Three qubits on a triangle with antisymmetric exchange, and one mode with rotating-wave coupling

With Pauli matrices X, Y, Z and an untruncated oscillator a, in units of a's quantum,
H = 0.5(Z₁ + Z₂ + Z₃) + 0.25(X₁Z₂ − Z₁X₂ − X₁Z₃ + Z₁X₃ + X₂Z₃ − Z₂X₃) + a†a + [(0.4(X₁ + X₂ + X₃) − 0.4i(Y₁ + Y₂ + Y₃))a† + h.c.].
Bound the ground energy E from below, by sums of squares and by constraints on the ground state's moments.

Bounds are rounded outwards (lower ones down, upper ones up). Gaps and percentages come from the printed numbers.

H is real and commutes with the relabelling (2 → 1, 3 → 2, 1 → 3) and the relabelling (3 → 1, 1 → 2, 2 → 3). A Ritz state with up to 2 quanta gives E ≤ −2.02982212, which is S ≈ 0.530 below the uncoupled level at −1.500. Dropping the square A†A with A = 0.4(X₁ + X₂ + X₃) − 0.4i(Y₁ + Y₂ + Y₃) + a leaves −0.96 + 0.18(Z₁ + Z₂ + Z₃) − 0.32(X₁X₂ + Y₁Y₂ + X₁X₃ + Y₁Y₃ + X₂X₃ + Y₂Y₃) + 0.25(X₁Z₂ − Z₁X₂ − X₁Z₃ + Z₁X₃ + X₂Z₃ − Z₂X₃), so E ≥ −2.4200, a gap of 0.74 S.

Any other squares A†A may be dropped too, if what remains acts on the qubits alone. Letting A combine a, a† and qubit operators of the same symmetry gives −2.1289, closing 75% of that gap. Further terms in A, the best pair first, with the runners-up in brackets:
(Z₁Z₂a + Z₁Z₃a + Z₂Z₃a) and (Z₁Z₂a† + Z₁Z₃a† + Z₂Z₃a†): −2.0506, 95% closed (in their place, the pair with (X₁X₂a + X₁X₃a + X₂X₃a) would reach about −2.0853 and that with (Y₁Y₂a + Y₁Y₃a + Y₂Y₃a) −2.0853).
Z₁Z₂Z₃a and Z₁Z₂Z₃a†: −2.02982213, 99.999997% closed (in their place, the pair with (Z₁a + Z₂a + Z₃a) would reach about −2.03006372 and that with (i(X₁Y₂a + Y₁X₃a + X₂Y₃a)) −2.05055522).

Pruned and rounded, such a certificate is H = R + Σ Qᵢⱼvᵢ†vⱼ, with Q positive semidefinite and given by its lower triangle:
v = (X₁ + X₂ + X₃, i(Y₁ + Y₂ + Y₃), Z₁X₂ + X₁Z₃ + Z₂X₃, i(Z₁Y₂ + Y₁Z₃ + Z₂Y₃), X₁X₂X₃, iY₁Y₂Y₃, a, a†),
Q = [0.162; −0.137, 0.162; −0.002, −0.022, 0.014; −0.022, −0.002, 0.012, 0.014; −0.002, −0.026, 0.015, 0.014, 0.019; −0.026, −0.002, 0.014, 0.015, 0.016, 0.019; 0.374, −0.374, 0.026, −0.026, 0.03, −0.03, 0.944; 0.026, 0.026, −0.026, −0.026, −0.03, −0.03, 0, 0.056].
Expanding reproduces H's terms with oscillators, here up to adjoints and relabelling:
X₁a: 0.374 + 0.026 = 0.4
iY₁a: 0.374 + 0.026 = 0.4
a†a: 0.944 + 0.056 = 1
Z₁X₂a: 0.026 − 0.026 = 0
iZ₁Y₂a: 0.026 − 0.026 = 0
X₁X₂X₃a: 0.03 − 0.03 = 0
iY₁Y₂Y₃a: 0.03 − 0.03 = 0
What remains is R = −1.15 + 0.258(Z₁ + Z₂ + Z₃) − 0.276(X₁X₂ + Y₁Y₂ + X₁X₃ + Y₁Y₃ + X₂X₃ + Y₂Y₃) + 0.25(X₁Z₂ − Z₁X₂ − X₁Z₃ + Z₁X₃ + X₂Z₃ − Z₂X₃) − 0.088(Z₁Z₂ + Z₁Z₃ + Z₂Z₃) − 0.072(X₁X₂Z₃ + X₁Z₂X₃ + Y₁Y₂Z₃ + Y₁Z₂Y₃ + Z₁X₂X₃ + Z₁Y₂Y₃) − 0.032Z₁Z₂Z₃, whose lowest eigenvalue gives E ≥ −2.168. This short version closes 65% of the first gap.

Allowing every A that is linear in the oscillator is the same as minimizing ⟨H⟩ over moments of degree 2 with all ⟨A†A⟩ ≥ 0, and gives −2.02982213. An eigenstate also has ⟨[H, O]⟩ = 0.
A ground state has ⟨O†[H, O]⟩ ≥ 0 as well, since O cannot lower its energy. One case limits the fourth moment:
O = a²: ⟨0.8(X₁a†²a + X₂a†²a + X₃a†²a) − 0.8i(Y₁a†²a + Y₂a†²a + Y₃a†²a) + 2a†²a²⟩ ≤ 0.

With O running over the products whose commutator fits the degree, and ⟨Oᵢ†[H, Oⱼ]⟩ a positive matrix, these constraints leave the bound at −2.02982213, a gap of 1.9e-8 S, both at degree 2 (75 moments, 0.2 s) and at degree 4 (185 moments, 6 s). The solver's residuals are bounded with the ground state's ‖aᵏψ‖ ≤ 2.4ᵏ, which follows from taking those powers for O. Maximizing ⟨H⟩ under all the constraints gives E ≤ −1.88 with no trial state.

With ⟨H⟩ held below the Ritz bound, the squares and commutators of degree 4, with the limits on fourth moments, enclose these moments of the equal mixture of ground states:
moment | optimum with squares of degree 2 (uncertified) | proved
⟨Z₁⟩ | −0.400 | [−0.4001, −0.3999]
⟨X₁Z₂⟩ | within 1e-4 of 0 | [−0.0001, 0.0001]
⟨Z₁X₂⟩ | within 1e-4 of 0 | [−0.0001, 0.0001]
⟨X₁a⟩ | −0.527 | [−0.5271, −0.5270]
⟨iY₁a⟩ | −0.527 | [−0.5271, −0.5270]
⟨a²⟩ | within 1e-4 of 0 | [−0.0001, 0.0001]
⟨a†a⟩ | 1.100 | [1.0999, 1.1002]